XY network of six spins with a mode that reaches three spins

With Pauli matrices X, Y, Z, and no cut-off on the quanta, whose energy is the unit,
H = h + a†a + gV(a + a†), g = 0.4,
h = X₁ + X₂ + X₃ + X₄ + X₅ + X₆ − 0.25(X₁X₂ + Y₁Y₂ + X₂X₃ + Y₂Y₃ + X₂X₄ + Y₂Y₄ + X₂X₆ + Y₂Y₆ + X₃X₄ + Y₃Y₄ + X₄X₅ + Y₄Y₅ + X₅X₆ + Y₅Y₆),
V = Z₂ + Z₃ + Z₄.
Enclose the lowest energy E.

Bounds are rounded outwards (lower ones down, upper ones up). Gaps come from the printed numbers.

h has the lowest level −7.83049. With |A|² = A†A, dropping |a + gV|² leaves h − 0.16V² ≥ −8.280, where
V² = 3 + 2(Z₂Z₃ + Z₂Z₄ + Z₃Z₄).
The bound ignores the commutators
C = [h, V] = −2i(Y₂ + Y₃ + Y₄) + 0.5i(X₁Y₂ − Y₁X₂ − X₂Y₆ + Y₂X₆ − X₄Y₅ + Y₄X₅),
D = [V, C] = −4(X₂ + X₃ + X₄) + X₁X₂ + Y₁Y₂ + X₂X₆ + Y₂Y₆ + X₄X₅ + Y₄Y₅,
C†C = 13.5 − 2(X₁ + X₅ + X₆) − 0.5(Z₁Z₂ − X₁X₆ − Y₁Y₆ + Z₂Z₆ + Z₄Z₅) + 8(Y₂Y₃ + Y₂Y₄ + Y₃Y₄) − 2(X₁Y₂Y₃ − Y₁X₂Y₃ + X₁Y₂Y₄ − Y₁X₂Y₄ − X₂Y₃Y₆ + Y₂Y₃X₆ − Y₂X₄Y₅ + Y₂Y₄X₅ − X₂Y₄Y₆ + Y₂Y₄X₆ − Y₃X₄Y₅ + Y₃Y₄X₅) − 0.5(X₁Y₂X₄Y₅ − X₁Y₂Y₄X₅ − Y₁X₂X₄Y₅ + Y₁X₂Y₄X₅ − X₂X₄Y₅Y₆ + X₂Y₄X₅Y₆ + Y₂X₄Y₅X₆ − Y₂Y₄X₅X₆).

Eigenstates have ⟨[H, Va]⟩ = ⟨(C − V)a − gV²⟩ = 0. Adding cg times this and its adjoint turns the square into |a + g(1 − c)V − gcC|², and leaves h − g²[(1 + c²)V² − c(1 − c)D + c²C†C]. Its lowest level, a lower bound on E for any c, is at least −8.097 at c = 0.1, −8.051 at 0.15, −8.036 at 0.2, −8.053 at 0.25 and −8.104 at 0.3 (near the best of eleven values tried, 20 ms in all). For c = 0.2 the operator is
h − 0.1664V² + 0.0256D − 0.0064C†C = −0.5856 + 1.0128(X₁ + X₅ + X₆) + 0.8976(X₂ + X₃ + X₄) − 0.2244(X₁X₂ + Y₁Y₂ + X₂X₆ + Y₂Y₆ + X₄X₅ + Y₄Y₅) + 0.0032(Z₁Z₂ − X₁X₆ − Y₁Y₆ + Z₂Z₆ + Z₄Z₅) − 0.25(X₂X₃ + X₂X₄ + X₃X₄ + X₅X₆ + Y₅Y₆) − 0.3012(Y₂Y₃ + Y₂Y₄ + Y₃Y₄) − 0.3328(Z₂Z₃ + Z₂Z₄ + Z₃Z₄) + 0.0128(X₁Y₂Y₃ − Y₁X₂Y₃ + X₁Y₂Y₄ − Y₁X₂Y₄ − X₂Y₃Y₆ + Y₂Y₃X₆ − Y₂X₄Y₅ + Y₂Y₄X₅ − X₂Y₄Y₆ + Y₂Y₄X₆ − Y₃X₄Y₅ + Y₃Y₄X₅) + 0.0032(X₁Y₂X₄Y₅ − X₁Y₂Y₄X₅ − Y₁X₂X₄Y₅ + Y₁X₂Y₄X₅ − X₂X₄Y₅Y₆ + X₂Y₄X₅Y₆ + Y₂X₄Y₅X₆ − Y₂Y₄X₅X₆).

The adiabatic bound works with the coordinate q = (a + a†)/2 instead. The zero-point energy of an oscillator of frequency κ gives a†a ≥ (1 − κ²)q² − (1 − κ)/2, and what is left can be minimized at each q. The lowest level of h + 0.8qV is concave in q, so it lies above its chords, and its slope is at most 2.4 in size. At q = 0, ±0.2, …, ±1.4 it is at least −7.831, −7.852, −7.917, −8.022, −8.168, −8.351, −8.57, −8.821. With κ = 0.6 the worst piece is −7.831 − 0.105q + 0.64q² − 0.2, at q ≈ 0.082, so E ≥ −8.036. A finer and wider grid gives −7.992 at κ = 0.7, and a coherent state at q = 0 gives E ≤ −7.830.

Ritz gives −7.930 with 1 quantum, −7.9462 with 2 and −7.949594 with 4. From below, E ≥ x if every 64×64 pivot Fₙ = h + n − x − (n + 1)g²VFₙ₊₁⁻¹V is positive, where a completed square shows Fₙ ≥ n/2 for large n. With that and Ritz at 18 quanta, E is in [−7.9496712, −7.9496711] (90 ms). Relative to the shift from h's level (≈ 0.119) the gaps are 278% (square), 73% (commutator) and 36% (adiabatic).

uncertified means | h | V² | D | C†C
lowest level at c = 0 | −7.77 | 3.17 | 15.19 | 18.99
at c = 0.2 | −7.80 | 3.01 | 15.19 | 20.03
Ritz state, with ⟨a†a⟩ ≈ 0.057 | −7.72 | 2.82 | 14.79 | 23.04

As g varies, with the lower bounds on the left:
g | square | commutator (c) | adiabatic (κ) | E | coherent state
0.1 | −7.856 | −7.842 (0.2) | −7.841 (0.98) | [−7.837, −7.836] | −7.830
0.2 | −7.933 | −7.877 (0.2) | −7.866 (0.93) | [−7.857, −7.856] | −7.830
0.3 | −8.070 | −7.938 (0.2) | −7.921 (0.82) | [−7.893, −7.892] | −7.830
0.4 | −8.280 | −8.036 (0.2) | −7.992 (0.7) | [−7.950, −7.949] | −7.830
0.6 | −9.033 | −8.451 (0.25) | −8.424 (0.15) | [−8.238, −8.237] | −7.964
0.8 | −10.555 | −9.977 (0.15) | −10.247 (0.05) | [−9.802, −9.801] | −9.758